Which types of cubic operator raise the lower bound: SBr⁺ at 2.70 Å (triplet), in 6-31G

SBr⁺, with its nuclei 2.70 Å apart along z. We keep 12 electrons in 21 localized ROHF/6-31G orbitals of the triplet, and freeze 38 core electrons. Filled in Hartree–Fock: 1 = s(S), 2 = σ(S–Br), 3 = s(Br), 4 = px(Br), 5 = py(Br). Half filled: 6 = px(S), 7 = py(S). Empty: 8 = σ*(S–Br). Outer (empty, and beyond the valence shells): 9–12 = s, px, py, pz on S; 13–21 = s, px, py, pz, dxy, dyz, dz², dxz, dx²−y² on Br.

H is the Hamiltonian in these orbitals, defined by its integrals rounded to doubles, and E₀ is its lowest triplet energy, in this finite basis and not the continuum. Energies are in millihartree, measured from the Hartree–Fock energy, rounded to −2969.13461 hartree. Hartree–Fock means the solution that our iterations reach, which need not be the lowest. Bounds are proved, rounding errors included, and other numbers are only computed. The bounds are rounded outwards, and the windows between them come from the printed numbers, as do percentages. A solve can stop short of its optimum, usually by under 0.1 millihartree, so two solves of the same program can differ slightly.

A lower bound L comes from a semidefinite program that writes H − L as a sum of squares, plus terms that vanish at this electron number and spin. The P, Q and G conditions supply the squares O†O in which O is a sum of terms a_p a_q (P), of terms a†_p a†_q (Q), or of terms a†_p a_q and a constant (G). The T2′ condition supplies (C + u)†(C + u) + (C + v)(C + v)†, whose three-body parts cancel. Here C is a sum of cubic terms a†_p a_q a_r, and u and v are sums of single annihilators. We take the state with S_z = S, and use the terms of T2′ that change S_z by ½. The dual program minimizes the energy over one- and two-electron density matrices that give the vanishing terms a zero mean and no allowed square a negative one. No real state need have these relaxed density matrices. A square's mean is a quadratic form in its coefficients, so each condition says that this form's matrix has no negative eigenvalue. To write it, we normal-order the terms with respect to Hartree–Fock, and count distinct products of spin-orbital operators as orthonormal.

An upper bound comes from a trial state, for which we try two or more choices of orbitals and starting point, suggested by a rough solve with T2′, and keep the most promising. Apart from the bound, we compute the state's second-order perturbation correction, from a random sample of its terms if there are too many to sum.

A selected-CI trial state of about 2 million determinants in localized orbitals gives E₀ ≤ −109.9, and second-order perturbation theory would lower its energy by less than 0.01. P, Q and G give E₀ ≥ −138.5, so the window between the bounds is 28.6 wide.

The whole T2′ matrix has rows for 21³ = 9261 index triples pqr. It gives E₀ ≥ −113.4, a window of 3.5. We now build it up by type, with u and v ranging over all orbitals. We sort the orbitals into classes: d = 17–21 (outer d or f); f = 1–5 (filled); h = 6, 7 (half filled); e = 8 (empty valence); o = 9–16 (other outer). A pattern such as o†do stands for the terms a†_p a_q a_r with p in o, one of q and r in d and the other in o, and ∗ is any orbital. Each round tries adding each of several patterns, and keeps the one that gains most per new triple. We stop after 11 rounds, or sooner if we have 94% of the whole matrix's gain or fewer than three candidates.

Before trying a change, we find the lowest and the fifth-lowest eigenvalue of the enlarged T2′ matrix at the present relaxed density matrices, in thousandths. A negative eigenvalue is a violation, and any above −0.05 is shown as 0.

We consider the patterns with at most one ∗. A round's candidates are those that hold under 45% of all triples and would add something, counting as one any that would add the same triples. If that makes 20 or more, we cut them down to those that would add at least 10% to our triples, or at least 2% of all triples. If there are more than twelve candidates, we make a quick estimate of the lowest eigenvalue with each, and try the seven with the lowest ratio of that to (new triples)^0.6, and four others at random.

Round 1. We try 11 of the 115 candidates.
pattern | new triples | lowest eigenvalue | fifth
d†ho | 160 | −0.1 | 0
f†ff | 125 | −3.3 | 0
f†hh | 20 | −12.6 | 0
f†h∗ | 400 | −14.4 | −8.3
f†e∗ | 205 | −9.8 | 0
h†ff | 50 | 0 | 0
h†f∗ | 370 | −6.7 | −2.3
o†ho | 256 | −0.8 | 0
∗†fe | 210 | −5.5 | −0.1
∗†hh | 84 | −12.8 | −0.3
∗†oo | 1344 | −0.3 | 0
Gains (here and below, from the unrounded bounds), largest first: f†h∗ 0.28, f†e∗ 0.24, ∗†hh 0.14, f†hh 0.13, h†f∗ 0.11, f†ff 0.04, ∗†fe 0.02, o†ho 0.01, d†ho 0.00, h†ff 0.00, ∗†oo 0.00.
We add f†hh, which makes 20 triples and gives E₀ ≥ −138.3, a window of 28.4.

Round 2, with f†hh. We try 11 of the 113 candidates.
pattern | new triples | lowest eigenvalue | fifth
d†hh | 20 | 0 | 0
f†do | 400 | 0 | 0
f†ff | 125 | −3.3 | 0
f†fh | 100 | −3.3 | −1.4
f†h∗ | 380 | −3.4 | −2.5
f†e∗ | 205 | −10.2 | −0.1
h†f∗ | 370 | −4.2 | −0.8
e†o∗ | 272 | 0 | 0
o†ee | 8 | 0 | 0
∗†fh | 420 | −4.2 | −2.3
∗†fe | 210 | −5.1 | −0.5
Gains, largest first: ∗†fh 0.32, f†e∗ 0.27, f†h∗ 0.16, f†fh 0.09, h†f∗ 0.06, ∗†fe 0.04, f†ff 0.03, d†hh 0.00, f†do 0.00, e†o∗ 0.00, o†ee 0.00.
We add f†e∗, which makes 225 triples and gives E₀ ≥ −138.1, a window of 28.2.

Round 3, with f†hh and f†e∗. We try 11 of the 90 candidates.
pattern | new triples | lowest eigenvalue | fifth
d†f∗ | 925 | −0.4 | −0.1
f†fh | 100 | −3.2 | −2.4
h†fh | 40 | −2.7 | −0.5
h†fo | 160 | −1.4 | −0.4
h†f∗ | 370 | −11.0 | −3.2
h†h∗ | 160 | −14.6 | −1.5
h†e∗ | 82 | −16.6 | −3.1
e†ff | 25 | −1.6 | 0
e†fo | 80 | −1.1 | −0.1
∗†fe | 160 | −9.2 | −1.7
∗†he | 64 | −13.1 | 0
Gains, largest first: h†e∗ 0.60, h†f∗ 0.54, h†h∗ 0.54, ∗†he 0.39, ∗†fe 0.20, f†fh 0.19, h†fh 0.06, e†ff 0.06, h†fo 0.05, e†fo 0.04, d†f∗ 0.02.
We add h†e∗, which makes 307 triples and gives E₀ ≥ −137.5, a window of 27.6.

Round 4, with f†hh, f†e∗ and h†e∗. We try 11 of the 86 candidates.
pattern | new triples | lowest eigenvalue | fifth
f†ff | 125 | −5.6 | −2.5
f†fh | 100 | −5.9 | −3.6
h†ff | 50 | −3.6 | −1.8
h†fh | 40 | −3.0 | −0.9
e†f∗ | 185 | −8.1 | −1.2
e†e∗ | 41 | −8.8 | −0.6
o†dd | 200 | −0.1 | 0
o†f∗ | 1480 | −4.8 | −3.7
∗†fe | 140 | −6.6 | −0.5
∗†ho | 672 | −6.6 | −2.1
∗†oo | 1344 | −4.8 | −3.1
Gains, largest first: o†f∗ 4.4, ∗†oo 1.6, ∗†ho 1.3, f†ff 0.87, e†f∗ 0.52, e†e∗ 0.45, f†fh 0.32, ∗†fe 0.30, h†fh 0.15, h†ff 0.12, o†dd 0.00.
We add e†e∗, which makes 348 triples and gives E₀ ≥ −137.0, a window of 27.1.

Round 5, with f†hh, f†e∗, h†e∗ and e†e∗. We try 11 of the 82 candidates.
pattern | new triples | lowest eigenvalue | fifth
f†ff | 125 | −5.3 | −2.6
f†fh | 100 | −5.5 | −2.8
f†ho | 160 | −5.2 | −0.4
f†h∗ | 360 | −7.7 | −3.3
h†ff | 50 | −3.1 | −1.6
h†fh | 40 | −2.3 | −1.1
o†dd | 200 | −0.1 | 0
o†fh | 160 | −1.0 | −0.5
o†fo | 640 | −4.4 | −2.7
∗†df | 1050 | −0.5 | −0.2
∗†fh | 420 | −7.5 | −3.9
Gains, largest first: o†fo 2.8, f†ff 1.2, f†h∗ 1.1, ∗†fh 1.1, f†ho 0.54, f†fh 0.38, h†fh 0.22, h†ff 0.13, ∗†df 0.08, o†fh 0.07, o†dd 0.00.
We add f†ff, which makes 473 triples and gives E₀ ≥ −135.8, a window of 25.9.

Round 6, with f†hh, f†e∗, h†e∗, e†e∗ and f†ff. We try 11 of the 79 candidates.
pattern | new triples | lowest eigenvalue | fifth
f†do | 400 | −0.3 | 0
f†fh | 100 | −3.9 | −3.4
f†f∗ | 750 | −5.4 | −4.0
f†ho | 160 | −3.0 | −0.6
f†h∗ | 360 | −5.2 | −3.6
h†do | 160 | −0.1 | 0
h†ff | 50 | −3.0 | −1.5
h†h∗ | 152 | −3.5 | −2.5
o†ff | 200 | −3.4 | −1.6
o†oo | 512 | −1.8 | −0.9
∗†fh | 420 | −6.0 | −5.2
Gains, largest first: f†f∗ 2.1, ∗†fh 1.5, f†h∗ 1.3, o†ff 0.88, h†h∗ 0.69, o†oo 0.65, f†ho 0.63, f†fh 0.54, h†ff 0.16, f†do 0.08, h†do 0.01.
We add f†fh, which makes 573 triples and gives E₀ ≥ −135.3, a window of 25.4.

Round 7, with f†hh, f†e∗, h†e∗, e†e∗, f†ff and f†fh. We try 11 of the 72 candidates.
pattern | new triples | lowest eigenvalue | fifth
d†dd | 125 | −0.9 | −0.2
f†ho | 160 | −3.3 | −1.3
h†h∗ | 152 | −3.1 | −2.0
h†oo | 128 | −2.7 | −1.0
e†f∗ | 175 | −3.8 | −1.8
e†h∗ | 76 | −3.0 | −1.3
e†oo | 64 | −0.9 | −0.5
o†ff | 200 | −3.4 | −1.7
o†e∗ | 328 | −2.9 | −1.7
∗†ff | 400 | −4.7 | −3.1
∗†hh | 64 | −0.9 | −0.7
Gains, largest first: ∗†ff 3.3, o†ff 1.2, o†e∗ 1.2, h†oo 0.88, e†f∗ 0.82, f†ho 0.72, h†h∗ 0.69, e†h∗ 0.20, e†oo 0.15, ∗†hh 0.08, d†dd 0.01.
We add ∗†ff, which makes 973 triples and gives E₀ ≥ −131.9, a window of 22.0.

Round 8, with f†hh, f†e∗, h†e∗, e†e∗, f†ff, f†fh and ∗†ff. We try 11 of the 60 candidates.
pattern | new triples | lowest eigenvalue | fifth
d†fh | 100 | 0 | 0
f†dd | 125 | 0 | 0
h†h∗ | 152 | −2.5 | −2.1
h†oo | 128 | −2.9 | −0.8
o†fh | 160 | −2.9 | −2.0
o†eo | 128 | −2.7 | −1.0
∗†do | 1680 | −0.4 | −0.2
∗†fh | 320 | −4.0 | −3.0
∗†fe | 130 | −2.3 | −0.8
∗†ho | 672 | −3.6 | −2.1
∗†eo | 208 | −2.7 | −1.0
Gains, largest first: ∗†ho 2.7, ∗†fh 2.6, ∗†fe 1.9, o†fh 1.7, o†eo 1.5, ∗†eo 1.5, h†h∗ 0.98, h†oo 0.93, ∗†do 0.29, d†fh 0.08, f†dd 0.02.
We add ∗†fe, which makes 1103 triples and gives E₀ ≥ −130.0, a window of 20.1.

Round 9, with f†hh, f†e∗, h†e∗, e†e∗, f†ff, f†fh, ∗†ff and ∗†fe. We try 11 of the 55 candidates.
pattern | new triples | lowest eigenvalue | fifth
d†dd | 125 | 0 | 0
f†ho | 160 | −1.9 | −0.6
h†h∗ | 152 | −2.5 | −2.2
h†oo | 128 | −2.9 | −0.7
e†o∗ | 256 | −1.3 | −0.6
o†df | 400 | −0.2 | −0.1
o†fh | 160 | −3.1 | −2.2
o†eo | 128 | −2.9 | −1.2
o†e∗ | 248 | −3.2 | −1.5
∗†fh | 320 | −3.8 | −3.0
∗†eo | 208 | −2.9 | −1.2
Gains, largest first: ∗†fh 3.0, o†fh 2.0, o†e∗ 1.9, o†eo 1.6, ∗†eo 1.6, h†h∗ 1.1, h†oo 0.94, e†o∗ 0.73, f†ho 0.56, o†df 0.14, d†dd 0.04.
We add o†eo, which makes 1231 triples and gives E₀ ≥ −128.4, a window of 18.5.

Round 10, with f†hh, f†e∗, h†e∗, e†e∗, f†ff, f†fh, ∗†ff, ∗†fe and o†eo. We try 11 of the 52 candidates.
pattern | new triples | lowest eigenvalue | fifth
f†ho | 160 | −1.6 | −0.4
f†oo | 320 | −2.7 | −1.8
h†do | 160 | −0.1 | 0
h†h∗ | 152 | −2.0 | −1.6
h†oo | 128 | −2.6 | −0.5
h†o∗ | 512 | −3.5 | −1.9
e†f∗ | 150 | −1.6 | −1.1
o†df | 400 | −0.2 | −0.1
o†fh | 160 | −3.0 | −2.0
∗†df | 1050 | −0.3 | −0.1
∗†fh | 320 | −3.5 | −2.5
Gains, largest first: ∗†fh 3.1, h†o∗ 2.2, o†fh 2.0, f†oo 1.6, h†h∗ 1.1, h†oo 0.86, e†f∗ 0.73, f†ho 0.49, ∗†df 0.33, o†df 0.15, h†do 0.02.
We add o†fh, which makes 1391 triples and gives E₀ ≥ −126.4, a window of 16.5.

Round 11, with f†hh, f†e∗, h†e∗, e†e∗, f†ff, f†fh, ∗†ff, ∗†fe, o†eo and o†fh. We try 11 of the 47 candidates.
pattern | new triples | lowest eigenvalue | fifth
d†e∗ | 155 | −0.1 | −0.1
f†d∗ | 875 | −0.3 | −0.1
f†ho | 160 | −1.4 | −0.4
f†h∗ | 260 | −1.5 | −0.4
f†oo | 320 | −2.1 | −1.5
h†f∗ | 300 | −1.9 | −1.3
h†h∗ | 152 | −2.0 | −1.7
h†o∗ | 512 | −2.8 | −1.5
e†f∗ | 150 | −1.5 | −0.8
∗†fh | 160 | −1.8 | −1.3
∗†ho | 672 | −3.0 | −1.8
Gains, largest first: ∗†ho 2.7, h†o∗ 1.9, f†oo 1.4, h†h∗ 1.3, h†f∗ 1.3, ∗†fh 1.1, e†f∗ 0.83, f†h∗ 0.46, f†ho 0.45, f†d∗ 0.16, d†e∗ 0.11.
We add h†h∗, which makes 1543 triples and gives E₀ ≥ −125.0, a window of 15.1.

So 17% of the triples gain 13.5 of the possible 25.1, or 54%.